The best order of 6 unequal parallel dipoles in a linear harmonic trap

6 classical particles move on the x axis: 4 of kind A (moment q = 1, trap energy x²) and 2 of kind B (moment q = 2, trap energy 0.5x²). A pair at distance r adds qq′/r³. Find the order in the ground state, and enclose its energy E₀.

Bounds, including the cost of other orders, are rounded outwards (lower ones down, upper ones up), and the closest rival's energy down and its slack up. Percentages come from the printed bounds.

Clusters first. Write each trap energy as kx²/2. The k total 10, so Lagrange's identity bounds the trap energy below by Σ_pairs kk′r²/20, and each pair can be minimized alone.
pair | number | energy | best r | minimum
AA | 6 | (1/5)r² + 1/r³ | 1.496 | 0.7463
AB | 8 | (1/10)r² + 2/r³ | 1.974 | 0.6497
BB | 1 | (1/20)r² + 4/r³ | 2.605 | 0.5656
So E₀ ≥ 10.24. The sum of a triple's three such pair energies has the minimum (certified as below) AAA 2.956 (×4), AAB 2.459 (×12), BAB 2.064 (×4). Each pair lies in 4 triples, and dividing the total by 4 gives E₀ ≥ 12.39. The 15 clusters of 4, divided by 6, give 14.36. The 6 clusters of 5, divided by 4, give 16.22.

In a fixed order each pair energy is convex in x′ − x, so it lies above its tangent at trial positions, a constant force 3qq′/r⁴. The particles then decouple. With G the net force on one from the others, minimizing kx²/2 − Gx gives E ≥ E_trial − Σ (kx − G)²/(2k) for that whole order. Take BAAAAB at −2.62, −1.34, −0.43, 0.43, 1.34, 2.62. For each later particle, a row gives the distance, the pair energy and the force on that particle.
B₁ | 1.28, 0.9537, 2.235 | 2.19, 0.1904, 0.261 | 3.05, 0.0705, 0.069 | 3.96, 0.0322, 0.024 | 5.24, 0.0278, 0.016
A₂ | 0.91, 1.327, 4.375 | 1.77, 0.1803, 0.306 | 2.68, 0.052, 0.058 | 3.96, 0.0322, 0.024
A₃ | 0.86, 1.5722, 5.484 | 1.77, 0.1803, 0.306 | 3.05, 0.0705, 0.069
A₄ | 0.91, 1.327, 4.375 | 2.19, 0.1904, 0.261
A₅ | 1.28, 0.9537, 2.235
particle | G | kx | slack
B₁ | −2.605 | −2.62 | 0.00011
A₂ | −2.528 | −2.68 | 0.0058
A₃ | −1.223 | −0.86 | 0.033
A₄ | 1.223 | 0.86 | 0.033
A₅ | 2.528 | 2.68 | 0.0058
B₆ | 2.605 | 2.62 | 0.00011
The rows' pair energies sum to 1.2746 + 1.5915 + 1.823 + 1.5174 + 0.9537, and the trap adds 10.8254. The minimum for BAAAAB is therefore in [17.907, 17.986].

trial for BAAAAB | lower | upper | gap/E₀
equal spacing 1 from −2.5, matched to the equilibrium | −14 | 20 | 189%
equilibrium rounded to 0.1 | 15.7 | 18.1 | 13%
equilibrium rounded to 0.01 | 17.907 | 17.986 | 0.44%
equilibrium rounded to 0.001 | 17.98338 | 17.98354 | 0.00089%
Measured from the final upper bound, the cluster bounds leave 43%, 31%, 20% and 9.8%.

The closest rival, AAAABB, taken at −1.99, −1.04, −0.17, 0.7, 1.79, 3.2, has the unbalanced forces −0.072, 0.087, 0.16, −0.183, −0.046, 0.063, so it can't go below its energy less its slack, 20.476 − 0.022 = 20.454. Certifying all 9 orders (up to reflection) at their equilibria, in interval arithmetic, took under 0.01 s.
rank | order | spacings | E, at least
1 | BAAAAB | 1.28, 0.90, 0.87, 0.90, 1.28 | 17.98352
2 | AAAABB | 0.95, 0.87, 0.86, 1.09, 1.42 | 20.47
3 | ABAAAB | 1.07, 1.03, 0.85, 0.89, 1.27 | 21.36
4 | AAABAB | 0.94, 0.86, 0.99, 1.02, 1.25 | 22.34
5 | AABAAB | 0.93, 0.99, 0.98, 0.88, 1.26 | 22.61
6 | ABAABA | 1.06, 1.02, 0.84, 1.02, 1.06 | 24.90
7 | AABABA | 0.92, 0.98, 0.97, 1.01, 1.05 | 26.33
8 | AAABBA | 0.93, 0.85, 0.97, 1.16, 1.04 | 26.37
9 | AABBAA | 0.91, 0.96, 1.12, 0.96, 0.91 | 28.04
The first equilibrium's energy is at most 17.98353. So 17.98352 ≤ E₀ ≤ 17.98353, and the ground state is BAAAAB. Any inequivalent order costs at least 2.4 more, about 13% of E₀.